Shooting with a truncated series for a Coulomb-plus-quartic potential in five dimensions

(a) A particle in five dimensions has H = −∇² + V with V = 2r⁴ − 10/r (ħ²/2m = 1). E₀ is its lowest energy. Enclose E₀ with a few terms of a Taylor series.
(b) As in (a), with V = 2r⁴ − 16/r.

(a) The ground state has no node, so work among radial states. Here ∇²ψ = ψ″ + 4ψ′/r, with weight r⁴.

Solve (H − E)Pφ = 0 by a series P = Σcₙrⁿ with c₀ = 1, and cut it off, leaving (H − E)Pφ = Rφ. If P > 0 and R ≥ 0, Barta's inequality gives E₀ ≥ E. If R ≤ 0 up to a first zero of P, then Pφ cut off there is a trial state, and E₀ ≤ E.

With E = −6 and φ = e^(−7r/2), n(n + 3)cₙ = (7n − 3)cₙ₋₁ − (25/4)cₙ₋₂ + 2cₙ₋₆. So c₁ = 4/4 = 1 and c₂ = (11 − 25/4)/10 = 19/40. Stopping there,
  P = 19r²/40 + r + 1 > 0
  R = 19r⁶/20 + 2r⁵ + 2r⁴ − 95r²/32 + 23r/10 = (19/20)r⁴(r + 20/19)² + r(r − 1)²(18r/19 + 4573/2432) + (35/2432)r(r − 27/5)² ≥ 0
so E₀ ≥ −6.

With E = −3 and φ = e^(−5r/2), n(n + 3)cₙ = (5n − 5)cₙ₋₁ − (13/4)cₙ₋₂ + 2cₙ₋₆. So c₁ = 0/4 = 0, c₂ = (−13/4)/10 = −13/40 and c₃ = (−13/4)/18 = −13/72. Stopping there,
  P(2) = 1 − 13/10 − 13/9 < 0
  −R = 13r⁷/36 + 13r⁶/20 − 2r⁴ − 169r³/288 + 793r²/480 = r²(r − 1)²(13r³/36 + 247r²/180 + 143r/60 + 457/360) + (1/8)r²(r − 69/40)² + 1231r²/115200 ≥ 0 up to r = 2
so E₀ ≤ −3.

With E = −7/2 and φ = e^(−4r), n(n + 3)cₙ = (8n − 2)cₙ₋₁ − (25/2)cₙ₋₂ + 2cₙ₋₆. So c₁ = 6/4 = 3/2, c₂ = (21 − 25/2)/10 = 17/20, c₃ = (187/10 − 75/4)/18 = −1/360, c₄ = (−1/12 − 85/8)/28 = −257/672 and c₅ = (−4883/336 + 5/144)/40 = −7307/20160. Stopping there,
  P(2) = 1 + 3 + 17/5 − 1/45 − 257/42 − 7307/630 < 0
  −R = 7307r⁹/10080 + 257r⁸/336 + r⁷/180 − 17r⁶/10 − 60727r⁵/8064 + 199427r⁴/20160 = r⁵(r − 1)²(7307r²/10080 + 5581r/2520 + 37397/10080) + (1963/560)r⁴(r − 3/2)² + r⁴(5053/2520 − 5843r/8064) ≥ 0 up to r = 2
so E₀ ≤ −7/2 = −3.5.

So −6.00 ≤ E₀ ≤ −3.50, a gap of 24% of the kinetic energy (10.4). Numerically (uncertified) E₀ ≈ −4.327. On the same scale the lower bound misses it by 16%, and the upper bounds −3.00 and −3.50 by 13% and 8.0%.

(b) With E = −63/4 and φ = e^(−5r), n(n + 3)cₙ = (10n − 6)cₙ₋₁ − (37/4)cₙ₋₂ + 2cₙ₋₆. So c₁ = 4/4 = 1 and c₂ = (14 − 37/4)/10 = 19/40. Stopping there,
  P = 19r²/40 + r + 1 > 0
  R = 19r⁶/20 + 2r⁵ + 2r⁴ − 703r²/160 + 43r/20 = r(r − 1/2)²(19r³/20 + 59r²/20 + 377r/80 + 79/40) + 2r(r − 9/10)² + r²/320 + 29r/800 ≥ 0
so E₀ ≥ −63/4 = −15.75.

With E = −15 and φ = e^(−7r/2), n(n + 3)cₙ = (7n − 9)cₙ₋₁ + (11/4)cₙ₋₂ + 2cₙ₋₆. So c₁ = (−2)/4 = −1/2, c₂ = (−5/2 + 11/4)/10 = 1/40 and c₃ = (3/10 − 11/8)/18 = −43/720. Stopping there,
  P(2) = 1 − 1 + 1/10 − 43/90 < 0
  −R = 43r⁷/360 − r⁶/20 + r⁵ − 2r⁴ + 473r³/2880 + 307r²/288 = r²(r − 1)²(43r³/360 + 17r²/90 + 151r/120 + 7/90) + (1/4)r²(r − 901/480)² + 10991r²/102400 ≥ 0 up to r = 2
so E₀ ≤ −15.

So −15.75 ≤ E₀ ≤ −15.00, a gap of 4.2% of the kinetic energy (18.0). Numerically (uncertified) E₀ ≈ −15.372. On the same scale the lower bound misses it by 2.1%, and the upper by 2.1%.